Rydberg blockade on a 15-site patch of the honeycomb lattice, at detuning Δ = 6

15 atoms sit on a triangular grid of spacing 1 (dots are empty):
   .   1   .
 2   .   3   4
   5   6   .
 7   .   8   9
  10  11   .
12   .  13  14
   .  15   .
A radius of 2.3 blockades 52 pairs. No such pair may be doubly excited. In units of half the Rabi frequency, H = −Σ σˣᵢ − Δk on the allowed configurations, where k counts excited atoms and Δ = 6. Bound the lowest energy E₀.

Bounds, including those on Hψ/ψ, ⟨k⟩ and the cliques' levels, are rounded outwards (lower ones down, upper ones up). Widths come from the printed bounds.

Keeping the blockade only inside the cliques {1,2,5}, {3,4,6,8,9}, {7,10,12}, {11,13,14,15} enlarges the space, which can only lower the energy. Each clique is then a superatom whose drive grows as √size, with lowest level −(6 + √(36 + 4×5))/2 > −6.742, −(6 + √(36 + 4×4))/2 > −6.606 and −(6 + √(36 + 4×3))/2 > −6.465, so E₀ ≥ −6.742 − 6.606 − 2×6.465 = −26.278.

Off-diagonal elements are ≤ 0, so E₀ ≥ min Hψ/ψ for any ψ > 0 (Barta). The N(k) configurations with k excitations leave at most F(k) atoms free to be excited. Take ψ = 1.75ᵏ. Then Hψ/ψ (last column) is lowest for an excited set that leaves the most free:
k | N | such a set | its free atoms | F | −k/1.75 − 6k − 1.75F ≥
0 | 1 | {} | {1…15} | 15 | −26.25
1 | 15 | {1} | {7…15} | 9 | −22.33
2 | 53 | {2,4} | {10…15} | 6 | −23.65
3 | 43 | {2,4,14} | {10,12} | 2 | −23.22
4 | 4 | {1,7,9,15} | {} | 0 | −26.29
So this ψ gives E₀ ≥ −26.29. From above, ψ = 16ᵏ weights the rows by N×256ᵏ, mostly k = 3 (4.03%) and k = 4 (95.95%). The unrounded weights give ⟨k⟩ ≥ 3.9593, so E₀ ≤ −(6 + 2/16)⟨k⟩ ≤ −24.25.

Now let ψ be any function of k. Barta gives E₀ ≥ −25.36 if every ratio r(k) = ψ(k+1)/ψ(k) has F(k)r(k) ≤ 25.36 − 6k − k/r(k−1). Rounding each down:
  r(0) = 25.36/15 → 1.69
  r(1) = (25.36 − 6 − 1/1.69)/9 → 2.085
  r(2) = (25.36 − 12 − 2/2.085)/6 → 2.066
  r(3) = (25.36 − 18 − 3/2.066)/2 → 2.953
and finally 25.36 − 24 − 4/2.953 ≈ 0.0054 ≥ 0. This is a tridiagonal eigenproblem with squared off-diagonals (k+1)F(k) = 15, 18, 18, 8. Rayleigh's upper bound replaces F(k) by its mean (k+1)N(k+1)/N(k), giving 15, 2²×53/15 ≈ 14.1, 3²×43/53 ≈ 7.30, 4²×4/43 ≈ 1.49.

Or each excited atom brings its own factor:
atoms | neighbours | factor | true occupation ≈
1, 15 | 1: {2…6} | 2.5 | <0.0001
2, 12 | 2: {1,3,5,6,7} | 2.14 | 0.72
4, 14 | 4: {1,3,6,8,9} | 3.02 | 0.97
3, 13 | 3: {1,2,4,5,6,8,9} | 0.28 | <0.0001
7 | 7: {2,5,6,8,10,11,12} | 2.51 | <0.0001
9 | 9: {3,4,6,8,11,13,14} | 2.5 | <0.0001
5, 10 | 5: {1,2,3,6,7,8,10,11} | 2.13 | 0.24
6, 11 | 6: {1…5,7…11} | 0.15 | <0.0001
8 | 8: {3…7,9,10,11,13,14} | 0.15 | <0.0001
Of the 116 configurations, none is worse than the first of these three:
  {2,8,12} excited, none free: −18 − 2/2.14 − 1/0.15 ≥ −25.602
  none excited, all free: −3×2.5 − 2×2.14 − 2×0.28 − 2×3.02 − 2×2.13 − 3×0.15 − 2.51 ≥ −25.600
  {2,4,10,14} excited, none free: −24 − 1/2.14 − 2/3.02 − 1/2.13 ≥ −25.600
So E₀ ≥ −25.602, against −26.29 with one factor.

Barta's and Rayleigh's bounds, each optimized separately, with parameters counted after symmetry and widths relative to the 0.8705 that driving provably gains below −24:
  ψ(k), from the two tridiagonal eigenvalues (4 parameters): [−25.3553, −24.2644], 125%
  a factor per excited atom (9 parameters): [−25.5983, −24.8531], 86%
  × a function of k (12 parameters): [−24.9939, −24.8533], 16%
  × a factor per free atom (21 parameters): [−24.8739, −24.8704], 0.40%
  × pair factors at distance 2 in the blockade graph (38 parameters, 0.1 s): [−24.87104, −24.87050], 0.062%
  eigenvector (all 116 configurations): [−24.87051, −24.87050]

Eigenvectors also give E₀ ≥ −23.9058 at Δ = 5.75 and −25.8379 at 6.25. By concavity in Δ, the ground state's ⟨k⟩ lies between 4(24.8705 − 23.9058) = 3.8588 and 4(25.8379 − 24.8705) = 3.8696. So a measurement finds one of the 4 maximum independent sets with probability ≥ ⟨k⟩ − 3 ≥ 0.8588 (numerically 0.87).